Two-sided Dirac bounds for a muon bound to an exponential Ca nucleus

In the continuum in three dimensions (ħ = c = 1, unit mass), the radial Dirac equations are G′ + κG/r = (1 + E − V)F and F′ − κF/r = (1 − E + V)G, with V = −0.146[1/r − (1/r + 0.97)e^(−1.94r)]. This models a fixed nucleus with Z = 20, with rounded parameters and no other forces, and mc² is taken as 105.7 MeV. Bound the lowest level above −1 for κ = −1 (1s1/2), κ = −2 (2p3/2) and κ = 1 (2p1/2). Errors are relative to the binding energy 1 − E.

Bounds are rounded outwards (lower ones down, upper ones up). Errors come from the printed numbers.

Eliminating F shows that Q = ∫[(G′ + κG/r)²/(1 + E − V) + (1 − E + V)G²] dr vanishes on an eigenfunction. Its denominator is positive for E > −1, as V ≤ 0. Completing the square with any guess y(r) for −F/G gives Q ≥ ∫(1 + y²)(L − E)G² dr, where L = V + (1 − y² + y′ − 2κy/r)/(1 + y²). So E ≥ inf L. Since Q falls as E rises, any G with Q < 0 at a trial energy under 1 puts a level below it (Talman's minimax). Averages are taken in G². From a simple start, and with coefficients from convex optimization, each step adds the term that does best and can be rounded and proved in interval arithmetic, with near ties going to the shorter formula. A few of the others, picked by rank, are compared with it, using unrounded and uncertified optima. The tables give L at a few radii, the lower bound's error, and the time to round and prove it. Errors are measured from the middle of a validated node count's interval.

Take κ = −1 (1s1/2). As V ≥ −0.146/r, E ≥ √(1 − 0.146²) ≥ 0.98928 (6.0%).
1. With y = 0.073, L = V + (0.994671 + 0.146/r)/1.005329 ≥ 0.98925, tightest at r ≈ 4.7.
2. Adding r/√(4 + r²) removes 85% of the error. That gain would be 58% as large with e^(−0.5r) and 3.7% with r e^(−0.05r). With y = 0.017 + 0.0539r/√(4 + r²), y′ + 2y/r = 0.034/r + 0.1078(6 + r²)/(4 + r²)^(3/2) and L ≥ 0.98979, tightest at r ≈ 11.
3. Adding e^(−0.5r) removes 71% of the error. That gain would be 64% as large with r/√(1 + r²) and 1.3% with r/(50 + r). With y = −0.004 + 0.07484r/√(4 + r²) + 0.0131e^(−0.5r), y′ + 2y/r = −0.008/r + 0.14968(6 + r²)/(4 + r²)^(3/2) + 0.00655(4/r − 1)e^(−0.5r) and L ≥ 0.989856, tightest at r ≈ 13.
4. Adding r e^(−r) removes 37% of the error. That gain would be 72% as large with r/(0.25 + r²) and 48% with r/√(2500 + r²). With y = −0.003 + 0.07375r/√(4 + r²) + 0.0103e^(−0.5r) + 0.00255r e^(−r), y′ + 2y/r = −0.006/r + 0.1475(6 + r²)/(4 + r²)^(3/2) + 0.00515(4/r − 1)e^(−0.5r) + 0.00255(3 − r)e^(−r) and L ≥ 0.989866, tightest at r ≈ 1.3, 4.5 and 13.
A node count gives 0.98988268 < E < 0.98988269.
step | L(2) | L(4.9) | L(9.7) | L(17) | L(30) | error | time
1 | 0.99344 | 0.98925 | 0.98932 | 0.98935 | 0.98937 | 6.3% | 20 ms
2 | 0.989821 | 0.989938 | 0.989795 | 0.989811 | 0.989867 | 0.92% | 0.1 s
3 | 0.990046 | 0.989871 | 0.989858 | 0.989859 | 0.989892 | 0.26% | 0.2 s
4 | 0.989938 | 0.989867 | 0.989870 | 0.989872 | 0.989911 | 0.16% | 0.3 s
G = r e^(−0.14r) has ⟨V⟩ ≈ −0.01983070 and ⟨0.14²/(1.989923 − V)⟩ ≈ 0.00975298, whose sum is below −0.010077, so E ≤ 0.989923 (0.40%). G = r e^(−0.143√(r² + 4)) has ⟨V⟩ ≈ −0.019470761 and ⟨(0.143r/√(4 + r²))²/(1.9898852 − V)⟩ ≈ 0.009355935, whose sum is below −0.0101148, so E ≤ 0.9898852 (0.025%). The Schrödinger equation gives about 0.9899184, rest mass included, which these bounds exclude even without the node count.

Take κ = −2 (2p3/2). As V ≥ −0.146/r, E ≥ √(1 − (0.146/2)²) ≥ 0.99733194 (0.014%).
1. With y = 0.0365488, y′ + 4y/r = 0.1461952/r and L ≥ 0.99733193, tightest at r = ∞.
A node count gives 0.9973323113 < E < 0.9973323114.
step | L(9) | L(19) | L(32) | L(50) | L(80) | error | time
1 | 0.99733196 | 0.99733194 | 0.99733194 | 0.99733194 | 0.99733194 | 0.014% | 20 ms
G = r² e^(−0.073r) has ⟨V⟩ ≈ −0.00532863426 and ⟨0.073²/(1.99733234 − V)⟩ ≈ 0.00266096584, whose sum is below −0.00266766, so E ≤ 0.99733234 (0.0011%).

Take κ = 1 (2p1/2).
1. With y = −1.402/r + 0.035, y′ − 2y/r = 4.206/r² − 0.07/r and L ≥ 0.99719, tightest at r ≈ 28.
2. Adding r/(1 + r) removes 99% of the error. That gain would be 94% as large with r/(25 + r²). With y = −1.323/r − 0.1401 + 0.176746r/(1 + r), y′ − 2y/r = 3.969/r² + 0.2802/r − 0.176746(1 + 2r)/(1 + r)² and L ≥ 0.99731769, tightest at r ≈ 24 and ∞.
3. Adding r/(25 + r²) removes 63% of the error. That gain would be 79% as large with r/√(100 + r²). With y = −1.334/r − 0.1244 + 0.161042r/(1 + r) − 0.004317r/(25 + r²), y′ − 2y/r = 4.002/r² + 0.2488/r − 0.161042(1 + 2r)/(1 + r)² + 0.004317(25 + 3r²)/(25 + r²)² and L ≥ 0.99731812, tightest at r ≈ 32.
A node count gives 0.9973183677 < E < 0.9973183678.
step | L(9) | L(19) | L(32) | L(49) | L(80) | error | time
1 | 0.99854 | 0.99727 | 0.99720 | 0.99726 | 0.99735 | 4.8% | 70 ms
2 | 0.99732468 | 0.99731783 | 0.99731781 | 0.99731799 | 0.99731806 | 0.025% | 0.4 s
3 | 0.99731850 | 0.99731813 | 0.99731813 | 0.99731814 | 0.99731818 | 0.0092% | 0.5 s
G = r² e^(−0.074r) has ⟨V⟩ ≈ −0.0054016103 and ⟨(3/r − 0.074)²/(1.9973185 − V)⟩ ≈ 0.0027201096, whose sum is below −0.0026815, so E ≤ 0.9973185 (0.0049%). G = r^1.98 e^(−0.073r) has ⟨V⟩ ≈ −0.00538242006 and ⟨(2.98/r − 0.073)²/(1.99731838 − V)⟩ ≈ 0.00270079135, whose sum is below −0.00268162, so E ≤ 0.99731838 (0.00046%).

Without the node counts, the best bounds above put E(−2) − E(−1) between 0.7871 and 0.7892 MeV, and E(1) − E(−2) between −0.001504 and −0.001433 MeV, which fixes the sign of this spin–orbit splitting.